The least kinetic energy at given moments

(a) A state of a particle on the line has ⟨t⟩ = 16/33, ⟨t²⟩ = 113/231, ⟨t³⟩ = 24/77 and ⟨t⁴⟩ = 233/693, where t = tanh x. Bound the least possible value T of ‖∇ψ‖² for such a state, with ‖ψ‖ = 1.
(b) As in (a), with ⟨t⟩ = 20/59, ⟨t²⟩ = 53/177, ⟨t³⟩ = 28/177 and ⟨t⁴⟩ = 299/1947.
(c) As in (a), with ⟨t⟩ = 8/31, ⟨t²⟩ = 71/341, ⟨t³⟩ = 32/341 and ⟨t⁴⟩ = 373/4433.

Bounds are rounded outwards (lower ones down, upper ones up). Gaps and percentages come from the rounded numbers as printed.

(a) Every real W(x) gives T ≥ ⟨W′ − W²⟩. For W = ΣaᵢWᵢ that is a·b − a·Ma, with bᵢ = ⟨Wᵢ′⟩ and Mᵢⱼ = ⟨WᵢWⱼ⟩, and it is largest at Ma = b/2.

Take W₁ = 1:
  b₁ = 0
  M₁₁ = 1
That gains nothing.

Add W₂ = t:
  b₂ = ⟨−t² + 1⟩ = −113/231 + 1 = 118/231
  M₁₂ = ⟨t⟩ = 16/33
  M₂₂ = ⟨t²⟩ = 113/231
The best field is W = 1947t/1937 − 944/1937, so T ≥ ((1947/1937)·(118/231))/2 = 3481/13559 > 0.2567.

Add W₃ = t²:
  b₃ = ⟨−2t³ + 2t⟩ = −48/77 + 32/33 = 80/231
  M₁₃ = ⟨t²⟩ = 113/231
  M₂₃ = ⟨t³⟩ = 24/77
  M₃₃ = ⟨t⁴⟩ = 233/693
The best field is W = 230832t²/176359 + 109581t/176359 − 166048/176359, so T ≥ ((109581/176359)·(118/231) + (230832/176359)·(80/231))/2 > 0.3853.

The given moments are those of ψ = (1 + t + t²)φ with φ = sech x, as follows from (n + 2)⟨tⁿ⁺¹⟩ = n⟨tⁿ⁻¹⟩ under φ². In those averages
  norm = ⟨t⁴ + 2t³ + 3t² + 2t + 1⟩ = 1/5 + 1 + 1 = 11/5
  kinetic = ⟨9t⁶ + 12t⁵ − 2t⁴ − 10t³ − 3t² + 2t + 1⟩ = 9/7 − 2/5 − 1 + 1 = 31/35
so T ≤ (31/35)/(11/5) = 31/77 < 0.4026.

So 0.3853 ≤ T ≤ 0.4026, a gap of 4.3% of the upper bound. The successive lower bounds 0.2567 and 0.3853 reach 64% and 95.7% of it.

(b) Take W₁ = 1:
  b₁ = 0
  M₁₁ = 1
That gains nothing.

Add W₂ = t:
  b₂ = ⟨−t² + 1⟩ = −53/177 + 1 = 124/177
  M₁₂ = ⟨t⟩ = 20/59
  M₂₂ = ⟨t²⟩ = 53/177
The best field is W = 3658t/1927 − 1240/1927, so T ≥ ((3658/1927)·(124/177))/2 = 3844/5781 > 0.6649.

Add W₃ = t²:
  b₃ = ⟨−2t³ + 2t⟩ = −56/177 + 40/59 = 64/177
  M₁₃ = ⟨t²⟩ = 53/177
  M₂₃ = ⟨t³⟩ = 28/177
  M₃₃ = ⟨t⁴⟩ = 299/1947
The best field is W = 102960t²/65413 + 92542t/65413 − 62200/65413, so T ≥ ((92542/65413)·(124/177) + (102960/65413)·(64/177))/2 > 0.7801.

The given moments are those of ψ = (1 + t + t²)φ with φ = sech²x, as follows from (n + 4)⟨tⁿ⁺¹⟩ = n⟨tⁿ⁻¹⟩ under φ². In those averages
  norm = ⟨t⁴ + 2t³ + 3t² + 2t + 1⟩ = 3/35 + 3/5 + 1 = 59/35
  kinetic = ⟨16t⁶ + 24t⁵ + 9t⁴ − 8t³ − 6t² + 1⟩ = 16/21 + 27/35 − 6/5 + 1 = 4/3
so T ≤ (4/3)/(59/35) = 140/177 < 0.7910.

So 0.7801 ≤ T ≤ 0.7910, a gap of 1.4% of the upper bound. The successive lower bounds 0.6649 and 0.7801 reach 84% and 98.6% of it.

(c) Take W₁ = 1:
  b₁ = 0
  M₁₁ = 1
That gains nothing.

Add W₂ = t:
  b₂ = ⟨−t² + 1⟩ = −71/341 + 1 = 270/341
  M₁₂ = ⟨t⟩ = 8/31
  M₂₂ = ⟨t²⟩ = 71/341
The best field is W = 1395t/499 − 360/499, so T ≥ ((1395/499)·(270/341))/2 = 6075/5489 > 1.1067.

Add W₃ = t²:
  b₃ = ⟨−2t³ + 2t⟩ = −64/341 + 16/31 = 112/341
  M₁₃ = ⟨t²⟩ = 71/341
  M₂₃ = ⟨t³⟩ = 32/341
  M₃₃ = ⟨t⁴⟩ = 373/4433
The best field is W = 950664t²/537073 + 1232177t/537073 − 515920/537073, so T ≥ ((1232177/537073)·(270/341) + (950664/537073)·(112/341))/2 > 1.1989.

The given moments are those of ψ = (1 + t + t²)φ with φ = sech³x, as follows from (n + 6)⟨tⁿ⁺¹⟩ = n⟨tⁿ⁻¹⟩ under φ². In those averages
  norm = ⟨t⁴ + 2t³ + 3t² + 2t + 1⟩ = 1/21 + 3/7 + 1 = 31/21
  kinetic = ⟨25t⁶ + 40t⁵ + 26t⁴ − 2t³ − 7t² − 2t + 1⟩ = 125/231 + 26/21 − 1 + 1 = 137/77
so T ≤ (137/77)/(31/21) = 411/341 < 1.2053.

So 1.1989 ≤ T ≤ 1.2053, a gap of 0.53% of the upper bound. The successive lower bounds 1.1067 and 1.1989 reach 91.8% and 99.47% of it.